Cutting a C₁₁H₁₁ non-Kekulé triradical with one square into fragments: lower bounds in the Hubbard model

The molecule is C₁₁H₁₁, with the SMILES [CH2]C(=C)C=C([CH2])C1=CC([CH2])=C1. Its 11 carbons, numbered in that order, have one π orbital each, and the 11 bonds are 1–2–3, 4–5–6, 7–8–9–10, 2–4, 5–7, 7–11 and 9–11. The Hamiltonian is H = −t Σ hᵢⱼ + U Σ nᵢ↑nᵢ↓, where hᵢⱼ = Σσ (c†ᵢσ cⱼσ + h.c.) hops along a bond. Here t = 1 and U = 8, so energies are in units of t.

We bound E₀, the lowest energy of this finite lattice model with 11 π electrons, using interacting pieces of at most six atoms.

Bounds are rounded outwards (lower ones down, upper ones up). Gaps and percentages come from the printed numbers.

From above, the best determinant found gives −2.676 and a Lanczos vector of spin 1/2 over 213,444 determinants gives E₀ ≤ −3.374, with a hopping energy of −6.30. For a lower bound, put xᵢ = nᵢ − 1 and qᵢ = xᵢ²/2. Since Σxᵢ = 0, the on-site terms equal 8Σqᵢ. If H is cut into pieces, E₀ is at least the sum of their lowest eigenvalues, each taken over all electron numbers N and spins S (Anderson's bound).

Start with the stars (an atom and its neighbours). A piece that lies inside a larger one is dropped. Each term is shared equally among those of the seven pieces that contain it. Like pieces share a row.

piece | how many | N, S | energy ≥
−(h₁₂ + h₂₃) − (1/2)h₂₄ + 8(q₁ + q₃) + 4q₂ + (8/3)q₄ | 1 | 4, 1 | −1.0038
−(1/2)(h₂₄ + h₄₅) + 4q₂ + (8/3)(q₄ + q₅) | 1 | 3, 1/2 | −0.4576
−(1/2)(h₄₅ + h₅₇) − h₅₆ + (8/3)(q₄ + q₅) + 8q₆ + 2q₇ | 1 | 4, 1 | −0.9238
−(1/2)(h₅₇ + h₇₈ + h₇,₁₁) + (8/3)(q₅ + q₈ + q₁₁) + 2q₇ | 1 | 4, 1 | −0.7241
−(1/2)(h₇₈ + h₈₉) + 2q₇ + (8/3)(q₈ + q₉) | 2 | 3, 1/2 | −0.5282
−(1/2)(h₈₉ + h₉,₁₁) − h₉,₁₀ + (8/3)(q₈ + q₉ + q₁₁) + 8q₁₀ | 1 | 4, 1 | −0.9052

So E₀ ≥ −1.0038 − 0.4576 − 0.9238 − 0.7241 − 2×0.5282 − 0.9052 = −5.0709. The pieces' ground states disagree: ⟨h₄₅⟩ is 0.60 in {4, 5, 6, 7} but 0.97 in {2, 4, 5} (the symmetry-averaged trial state has 0.57), and ⟨q₇⟩ is 0.032 in {4, 5, 6, 7} but 0.102 in {5, 7, 8, 11} (the trial state has 0.046). Moving a little of a term to the piece where it contributes the higher energy raises the sum.

The next table tunes the shares, then adds a free-electron piece that spans the whole graph (its minimum is −Σ|one-electron levels|), and then lets overlapping pieces trade terms Sᵢ·Sⱼ, xᵢxⱼ and longer hops that cancel in the sum. A linking piece is a bond that those rings miss, with its neighbours if that makes at most six.

pieces | how many | atoms in each | equal | tuned | free piece | trades | gap/hopping energy | seconds
bonds | 11 | 2 | −9.358 | −9.113 | −8.165 | −8.165 | 76% | 1.3
stars | 7 | 3–4 | −5.071 | −3.992 | −3.992 | −3.888 | 8.2% | 3.6
connected triples | 15 | 3 | −5.811 | −5.076 | −5.076 | −4.966 | 25% | 5.2
squares with linking pieces | 5 | 4–6 | −4.520 | −3.668 | −3.668 | −3.576 | 3.2% | 13
connected sets of four | 17 | 4 | −5.415 | −3.820 | −3.820 | −3.661 | 4.6% | 12
bonds with all their neighbours | 5 | 5–6 | −4.373 | −3.540 | −3.540 | −3.481 | 1.7% | 17

For the bonds with all their neighbours, the three steps remove 83%, 0% and 6% of the equal shares' gap.

Here is a whole certificate on the bonds with all their neighbours, with the shares from the column “tuned” rounded. A piece's slack is its mean in the trial state less its bound.

piece | copies | N, S | energy ≥ | slack
−(h₁₂ + h₂₃) − 0.9h₂₄ − 0.28h₄₅ + 8(q₁ + q₃) + 8.04q₂ + 5.36q₄ − 0.12q₅ | 1 | 4, 1 or 6, 1 | −1.020 | 0.031
−0.1h₂₄ − 0.43h₄₅ − 0.51h₅₆ − 0.27h₅₇ − 0.04q₂ + 2.47q₄ + 3.99q₅ + 4.17q₆ + 0.08q₇ | 1 | 4, 1 or 6, 1 | −0.435 | 0.031
−0.29h₄₅ − 0.49h₅₆ − 0.45h₅₇ − 0.16(h₇₈ + h₇,₁₁) + 0.17q₄ + 4.18q₅ + 3.83q₆ + 2.91q₇ + 0.14(q₈ + q₁₁) | 1 | 6, 0 | −0.502 | 0.042
−0.28h₅₇ − 0.48(h₇₈ + h₇,₁₁) − 0.16(h₈₉ + h₉,₁₁) − 0.05q₅ + 5.32q₇ + 2.4(q₈ + q₁₁) + 0.26q₉ | 1 | 5, 1/2 | −0.488 | 0.045
−0.36(h₇₈ + h₇,₁₁) − 0.84(h₈₉ + h₉,₁₁) − h₉,₁₀ − 0.31q₇ + 5.46(q₈ + q₁₁) + 7.74q₉ + 8q₁₀ | 1 | 4, 1 or 6, 1 | −1.101 | 0.022

So E₀ ≥ −1.020 − 0.435 − 0.502 − 0.488 − 1.101 = −3.546. The slacks add up to 0.171, which is this certificate's gap up to rounding, and 26% of that lies in the piece on {5, 7, 8, 9, 11}. The best entry in the table of all the cuts gives −3.481 ≤ E₀ ≤ −3.374.